Quantum Max Cut on a graph with 7 vertices and 10 edges

On 7 qubits, hᵢⱼ = (1 − SWAPᵢⱼ)/2 projects on a singlet. Bound the top eigenvalue λ of Σ hᵢⱼ over the 10 edges 1–2, 1–6, 2–3, 2–4, 3–4, 3–7, 4–5, 5–6, 5–7, 6–7.

Bounds are rounded outwards (lower ones down, upper ones up). Percentages come from the printed bounds, and the share of λ that the matching achieves is rounded down.

Any state's score bounds λ from below. A maximum cut, {1,4,7} | {2,3,5,6}, misses 2–3, 5–6, and scores 8/2 as a product state. Singlets on the matching 1–6, 3–7, 4–5 leave 1/4 on the other edges, and score 3 + 7/4 = 4.75.

From above, a star of d edges has Σh ≤ (d+1)/2, so the positive parts of 2⟨h⟩ − 1 form a fractional matching. Its dual, yᵢ + yⱼ ≥ 1 with y = 1/2 on every vertex, gives λ ≤ (10 + 3.5)/2 = 6.75.

Squares of Hermitian operators are nonnegative, and expand by h² = h and {hᵢⱼ, hᵢₖ} = (hᵢⱼ + hᵢₖ − hⱼₖ)/2. Images are under the 4 symmetries generated by (3 4)(5 7) and (2 6)(3 5)(4 7).
  (3 − 2(h₁₂ + h₁₆))² = 9 − 6(h₁₂ + h₁₆) − 2h₂₆, weight 7
  (4 − 2h₂₃ − h₃₄ − 3h₃₇)² = 16 − 8h₂₃ − 4.5h₃₄ − 10.5h₃₇ − h₂₄ − 3h₂₇ − 1.5h₄₇, weight 2, 4 images
  (3 − 2(h₂₃ + h₂₄ + h₃₄))² = 9 − 6(h₂₃ + h₂₄ + h₃₄), weight 4, 2 images
The weighted sum is ≥ 0, with constant 7×9 + 4×2×16 + 2×4×9 = 263. Dropping non-edges, each coefficient of −h should reach 42:
  1–2, 1–6: 7×6 = 42
  2–3, 2–4, 5–6, 6–7: 2×8 + 2×1 + 4×6 = 42
  3–4, 5–7: 2×2×4.5 + 4×6 = 42
  3–7, 4–5: 2×2×10.5 = 42
So λ ≤ 263/42 < 6.2620.

Diagonalization certifies 5.56532 ≤ λ ≤ 5.56533. Measured from the lower end, the stars are 21% off and these squares 13%. At level k of a hierarchy, a semidefinite program finds the best sum of squares of degree-k polynomials in Paulis or swaps:
  Pauli level 1 (8 moments): λ ≤ 7.3751, 33% off
  swap level 1 (41 moments): λ ≤ 5.7840, 3.9% off
  Pauli level 2 (41 moments): λ ≤ 5.6514, 1.5% off
  swap level 2 (73 moments, 0.3 s): λ ≤ 5.56533, <0.001% off

Uncertified ⟨h⟩ at swap level 1 (in brackets, the top eigenstate), for one edge of each symmetry class: 0.70 (0.74) on 1–2, 0.44 (0.29) on 2–3, 0.53 (0.68) on 3–4, 0.78 (0.79) on 3–7. The relaxation puts 7.665 on the 21 pairs within {1…7}, where a total spin ≥ 1/2 allows (7 − 1)(7 + 3)/8 = 7.5. That constraint alone gives 5.7016, closing 38% of the gap.

Total spin 7/2 scores 0. For each lower total spin S, the top eigenvalue, and its bound from swap level 1 with ⟨hS²⟩ = S(S+1)⟨h⟩ imposed:
  S = 5/2, irrep [6,1], dimension 7 − 1 = 6: 2.5; bound 2.562
  S = 3/2, irrep [5,2], dimension 21 − 7 = 14: x/2 ≈ 4.452, where x³ − 20x² + 128x − 260 = 0; bound 4.557
  S = 1/2, irrep [4,3], dimension 35 − 21 = 14: x/2 ≈ 5.565, where x⁴ − 28x³ + 276x² − 1120x + 1535 = 0; bound 5.701
Only S = 1/2 has a bound reaching λ.

By the printed squares alone, the matching achieves 4.75/6.2620 ≥ 75.8% of λ.